The ground-state spin of Mn₉Ni₃ as a 12-site fragment of the face-centred cubic lattice

Sites 1, 2, 3 are Ni²⁺ (s = 1); sites 4…12 are Mn²⁺ (s = 5/2). H = Σ J Sᵢ·Sⱼ over 24 bonds (model values, cm⁻¹):
J = −8 on 1–2, 1–3, 2–3
J = 4 on 1–4, 1–5, 2–4, 2–8, 3–5, 3–8
J = 2 on 4–5, 4–6, 4–8, 4–9, 5–7, 5–8, 5–10, 6–7, 6–9, 7–10, 8–11, 8–12, 9–11, 10–12, 11–12
Without diagonalizing, which total spin from 1/2 to 51/2 has the least energy E(S)? M is the total Sᶻ.

Bounds, including those in the coupled state's steps, are rounded outwards (lower ones down, upper ones up). Differences and the percentage come from the printed bounds.

Lieb–Mattis fails on the loop 1–4–5–1, with its 3 antiferromagnetic bonds. A best collinear state turns 5, 6, 8, 9, 10 down and frustrates 1–4, 2–4, 5–8, 5–10, 6–9, 11–12, for an energy −271.5 + 2×70 = −131.5 and |M| = 1/2.

S(A) sums the spins on the sites A, and a ⊗ b → c gives the sizes of two spins and of their sum. In a coupled state Sᵢ acts as gᵢS(A) (projection theorem), with g = 1 at first. Joining A to B adds the energy K times the product S(A)·S(B), where K = Σ J gᵢgⱼ over the bonds between them:
  Align S(1,2,3,11) to 11/2: g = 2/11 for s = 1 and 5/11 for s = 5/2, inner bonds −3×8×1 = −24.
  Align S(4,7) to 5: g = 1/2.
  S(4,7) with S₆, 5 ⊗ 5/2 → 5/2: product (8.75 − 30 − 8.75)/2 = −15, K = 2×2×(1/2) = 2, energy −30; g scales by (30 − 15)/8.75 = 12/7 and −5/7.
  S(4,6,7) with S₅, 5/2 ⊗ 5/2 → 3: product (12 − 8.75 − 8.75)/2 = −2.75, K = 2×2×(6/7) = 24/7, energy −66/7; g scales by 1/2 and 1/2.
  S(4,5,6,7) with S₁₂, 3 ⊗ 5/2 → 11/2: product (35.75 − 12 − 8.75)/2 = 7.5, K = 0, energy 0; g scales by (12 + 7.5)/35.75 = 6/11 and 5/11.
  S(4,5,6,7,12) with S₁₀, 11/2 ⊗ 5/2 → 3: product (12 − 35.75 − 8.75)/2 = −16.25, K = 2×(3/11) + 2×(18/77) + 2×(5/11) = 148/77, energy −2405/77; g scales by (35.75 − 16.25)/12 = 13/8 and −5/8.
  S(4,5,6,7,10,12) with S₈, 3 ⊗ 5/2 → 7/2: product (15.75 − 12 − 8.75)/2 = −2.5, K = 2×(117/308) + 2×(39/88) + 2×(65/88) = 481/154, energy −2405/308; g scales by (12 − 2.5)/15.75 = 38/63 and 25/63.
  S(4…8,10,12) with S₉, 7/2 ⊗ 5/2 → 6: product (42 − 15.75 − 8.75)/2 = 8.75, K = 2×(247/1078) + 2×(−1235/6468) = 247/3234, energy 1235/1848; g scales by (15.75 + 8.75)/42 = 7/12 and 5/12.
  S(1,2,3,11) with S(4…10,12), 11/2 ⊗ 6 → 1/2: product (0.75 − 35.75 − 42)/2 = −38.5, K = 2×4×(247/1848)×(2/11) + 2×4×(247/1584)×(2/11) + 2×4×(2/11)×(25/108) + 2×(25/108)×(5/11) + 2×(5/12)×(5/11) + 2×(1235/4752)×(5/11) > 1.5834, energy < −60.96.
So min E ≤ −24 − 30 − 66/7 − 2405/77 − 2405/308 + 1235/1848 − 60.96 < −162.76, with S = 1/2. A matrix-product state certifies E(1/2) ≤ −179.35. Any sector with a lower bound above that is out.

Split H − 15M into solvable pieces, whose minima add up to a lower bound. M′ is a piece's own M:
  −8 S₁·S₂ is least at 1 ⊗ 1 → 2: 8×(−1) = −8; likewise S₁·S₃ and S₂·S₃
  2 S₆·S₇ − 8M′ is least at 5/2 ⊗ 5/2 → 3: 2×(−2.75) − 8×3 = −29.5; likewise S₉·S₁₁ and S₁₀·S₁₂
  2 S₄·S(1,2) − 4M′ is least at 5/2 ⊗ 2 → 3/2: 2×(−5.5) − 4×(3/2) = −17; likewise S₅·S(1,3) and S₈·S(2,3)
  S(1,4,5)² − 2M′ is least at spin 0: 0 − 2×0 = 0; likewise S(2,4,8)² and S(3,5,8)²
  S(4,6,9)² − 7M′ is least at spin 5/2: 8.75 − 7×(5/2) = −8.75; likewise S(5,7,10)² and S(8,11,12)²
Bonds in several pieces get their full J: 2×2 = 4 on 1–4 (and bonds equivalent by symmetry). The pieces' fields total 2×4 + 2 = 10 on 1, 2, 3; 7 + 4 + 2×2 = 15 on 4, 5, 8; 8 + 7 = 15 on 6, 7, 9, 10, 11, 12. The field missing on single spins costs at most 3×5×1 = 15. Subtract the squares' s(s+1) terms, 137.25. The sum is −3×8 − 3×29.5 − 3×17 − 3×8.75 − 15 − 137.25 = −342, so at M = S, E(S) ≥ −342 + 15S. That reaches −179.35 at S ≈ 10.84, and excludes S ≥ 23/2.

A moment bound minimizes ⟨H⟩ requiring only ⟨O†O⟩ ≥ 0 for spin polynomials O of a given degree (at degree 3, scalars and vectors on connected sites), and that S² acts as S(S+1) in the moments used. Optimality adds two facts about a sector's lowest state: ⟨[H, Sᵢ·Sⱼ×Sₖ]⟩ = 0, and ⟨[O, [H, O]]⟩ ≥ 0 for O = Σ c Sᵢ·Sⱼ. Certified bounds on E(S) (costs are for S = 1/2), with a dash where one wasn't run:
S | multiplets | degree 1 (14 moments, <0.1 s) ≥ | degree 2 (408, 0.4 s) ≥ | + optimality (408, 0.9 s) ≥ | + degree 3 (2963, 16 s) ≥ | trial ≤
1/2 | 655,058 | −236.92 | −185.80 | −184.93 | −182.10 | −179.35
3/2 | 1,248,979 | −237.59 | −185.53 | −184.44 | −181.57 | −178.42
5/2 | 1,729,671 | −236.96 | −183.90 | −182.73 | −179.83 | −176.30
7/2 | 2,061,368 | −235.13 | −181.01 | −179.80 | −176.91 | –
9/2 | 2,228,761 | −232.11 | −176.89 | – | – | –
11/2 | 2,237,349 | −227.91 | −171.57 | – | – | –
13/2 | 2,110,262 | −222.53 | −165.03 | – | – | –
15/2 | 1,882,564 | −215.98 | −157.29 | – | – | –
17/2 | 1,594,422 | −208.24 | −148.35 | – | – | –
19/2 | 1,284,569 | −199.32 | −138.20 | – | – | –
21/2 | 985,237 | −189.23 | −126.85 | – | – | –
The spins not listed are already excluded.

Degree 1 removes none; degree 2 removes S = 9/2 to 21/2; optimality removes none; degree 3 removes S = 7/2. E(1/2) is enclosed to 2.75 cm⁻¹ (1.5% of 179.35). The bounds don't decide among S = 1/2, 3/2 and 5/2. The trial energy for S = 3/2 is 0.93 cm⁻¹ above that for 1/2, and E(3/2) is enclosed to 3.15.

Uncertified, symmetrized ⟨Sᵢ·Sⱼ⟩ at S = 1/2 in the last relaxation (trial state in brackets), for one bond of each symmetry class: 0.84 (0.87) on 1–2, −1.85 (−1.75) on 1–4, −1.53 (−1.57) on 4–5, −3.21 (−3.19) on 4–6, −7.40 (−7.31) on 6–7, −4.27 (−4.17) on 6–9.